Temple and Schur bounds for Mn₅ as a 5-site fragment of the face-centred cubic lattice

Sites 1, 3, 4 are Mn⁴⁺ (s = 3/2); sites 2, 5 are Mn³⁺ (s = 2). H = Σ J Sᵢ·Sⱼ over 5 bonds (model values, cm⁻¹):
J = 50 on 2–4
J = 40 on 1–4, 3–4, 4–5
J = −11 on 1–3
Bound E(S), the lowest energy of total spin S, and find the ground state's spin.

Bounds are rounded outwards (lower ones down, upper ones up), and the squared elements w and the terms of Schur's sum are rounded up. Errors and differences come from the printed numbers.

With S(…) summing spins, H is H₀ = −11 S₁·S₃ + 40 S(1,2,3,5)·S₄ plus V = 10 S₂·S₄. If S(1,3), S(1,3,5) and S(1,2,3,5) have spins a, b and c, H₀ has Kambe's levels ε = −5.5 a(a+1) − 20 c(c+1) + 20 S(S+1) − 33.75. Also 10 S₂·S₄ ≥ −10×(3/2)×(2 + 1) = −45.

By Weyl, a sector's nth level is at least its nth ε − 45; ρ is this bound for n = 2. Its first Kambe state has ⟨H⟩ = η ≥ E, where each bond of V adds J × projection factors × the dot product of the groups it joins. V's squared elements w to other states follow from 6j symbols, and only nonzero ones are listed. Temple gives E ≥ η − Σw/(ρ − η) if η < ρ. The Schur complement gives E ≥ L if L < ρ and Σ w/(ε − 45 − L) ≤ η − L.

S = 11/2, 20 multiplets: (a, b, c) = (3, 5, 7) at ε = −504.75, (3, 4, 6) at −224.75, (3, 5, 6) at −224.75, (2, 4, 6) at −191.75, …
  η = −504.75 + 10×(2/7)×(−12) = −15093/28, between −539.0358 and −539.0357, and ρ = −269.75.
  To (3, 5, 6) at −224.75: w = 10²×2475/1274 < 194.3
  Temple: E ≥ −539.0358 − 194.3/269.2857 ≥ −539.758.
  Schur: L = −539.756 works, as 194.3/270.006 ≤ 0.7197 ≤ 0.7202.

S = 9/2, 32 multiplets: (a, b, c) = (3, 4, 6) at ε = −444.75, (3, 5, 6) at −444.75, (2, 4, 6) at −411.75, (3, 3, 5) at −204.75, …
  η = −444.75 + 10×(1/3)×(−21/2) = −479.75. The lowest ε is degenerate, so Weyl's E ≥ −489.75 stands.

Diagonalization certifies −539.67627 ≤ E(11/2) ≤ −539.67626. Errors from that upper end, relative to η − E ≈ −539.0357 + 539.67626 = 0.64056, with Schur and Ritz keeping the lowest Kambe states exactly:
  Weyl: ≥ −549.75 (1573%)
  Temple: ≥ −539.758 (13%)
  1 state: ≥ −539.756 (12%), ≤ −539.0357 (100%)
  3 states: ≥ −539.67644 (0.028%), ≤ −539.6743 (0.31%)
  7 states: ≥ −539.67627 (<0.01%), ≤ −539.67626 (<0.01%)
Second-order perturbation theory, −539.0357 − 194.3/280 ≈ −539.730, is too low by 8.4% of η − E.

For other spins Weyl gives E(7/2) ≥ −429.75 from (3, 3, 5), E(5/2) ≥ −369.75 from (3, 2, 4), E(3/2) ≥ −309.75 from (3, 1, 3), and no less for the rest. So S = 11/2 is lowest, by between −489.75 + 539.67626 = 49.92626 and −479.75 + 539.67627 = 59.92627 cm⁻¹.